The 1⁻ sectors of Ps₂, or an equal-mass biexciton

Two holes (1, 2) of charge +1 and mass 1 and two electrons (3, 4) of charge −1 and mass 1 move in continuous three-dimensional space, with H = Σ pᵢ²/2mᵢ + Σᵢ<ⱼ qᵢqⱼ/rᵢⱼ, ħ = 1 and zero total momentum. The orbital function has L = 1 and odd parity. A sector is named by its signs under exchange of the holes and of the electrons, +1 for a spin singlet and −1 for a triplet. The exchange C of 1 with 3 and 2 with 4 maps (+1, −1) to (−1, +1), and splits each of the others in two. Where does each sector's continuum start, and can levels be proved to lie below it?

Bounds are rounded outwards (lower ones down, upper ones up). Binding energies and percentages come from the printed trial energies and the exact thresholds, and are rounded down.

A trial energy proves binding if it's below the lowest breakup that the sector's symmetry allows. An exciton has the reduced mass 1/2, levels at (−1/4)/n², and ⟨r⟩ = 3.00 in 1s. Two 1s excitons need a relative angular momentum ℓ = 1. Exchanging both the holes and the electrons swaps them, so the product of the signs must be (−1)^ℓ = −1. Excitons in different states can be combined with any signs. C multiplies by their internal parities. A verified local energy (Barta) puts both trions above −0.2638, which is higher than any threshold below.

The trial functions are sums of 1, 4, 12, 35, 100 and 300 correlated Gaussians times a vector, projected on each sector, optimized under a growing cap on their widths and evaluated in ball arithmetic. A last basis of 450 is optimized for four levels. Mean distances are uncertified.

Sector (+1, +1, C = +1): the signs' product is +1, and the threshold is 1s + 2s, at (−1/4)(1 + 1/4) = −5/16 ≈ −0.31250.
Upper bounds: −0.27395, −0.31085, −0.31209, −0.31238, −0.31247, −0.31249 (40 s).
Four Ritz values: −0.31249, −0.31248, −0.31246, −0.31244.
The best, −0.31249, isn't below the threshold, which neither proves nor excludes binding.

Sector (+1, +1, C = −1): the signs' product is +1, and the threshold is 1s + 2p, at (−1/4)(1 + 1/4) = −5/16 ≈ −0.31250.
Upper bounds: −0.28741, −0.32665, −0.33350, −0.33433, −0.33440, −0.33440 (53 s).
Four Ritz values: −0.33440, −0.31247, −0.31239, −0.31235.
At least one level is bound, by at least 0.0219. The lowest trial energy is 7.00% below the threshold. Its lowest trial state has ⟨r⟩ = 8.86 (electron–electron and hole–hole) and 7.57 (hole–electron).

Sector (−1, +1): the signs' product is −1, and the threshold is 1s + 1s, at (−1/4)(1 + 1) = −1/2 ≈ −0.50000.
Upper bounds: −0.44547, −0.49262, −0.49757, −0.49926, −0.49981, −0.49994 (25 s).
Four Ritz values: −0.49996, −0.49991, −0.49981, −0.49965.
The best, −0.49996, isn't below the threshold, which neither proves nor excludes binding.

Sector (−1, −1, C = +1): the signs' product is +1, and the threshold is 1s + 2s, at (−1/4)(1 + 1/4) = −5/16 ≈ −0.31250.
Upper bounds: −0.27394, −0.31085, −0.31209, −0.31216, −0.31242, −0.31249 (52 s).
Four Ritz values: −0.31249, −0.31248, −0.31246, −0.31244.
The best, −0.31249, isn't below the threshold, which neither proves nor excludes binding.

Sector (−1, −1, C = −1): the signs' product is +1, and the threshold is 1s + 2p, at (−1/4)(1 + 1/4) = −5/16 ≈ −0.31250.
Upper bounds: −0.27109, −0.30912, −0.31204, −0.31242, −0.31244, −0.31249 (39 s).
Four Ritz values: −0.31249, −0.31248, −0.31247, −0.31246.
The best, −0.31249, isn't below the threshold, which neither proves nor excludes binding.

The trial energy for (+1, +1, C = −1) lies above two 1s excitons, at −1/2, and would prove nothing without the symmetry argument.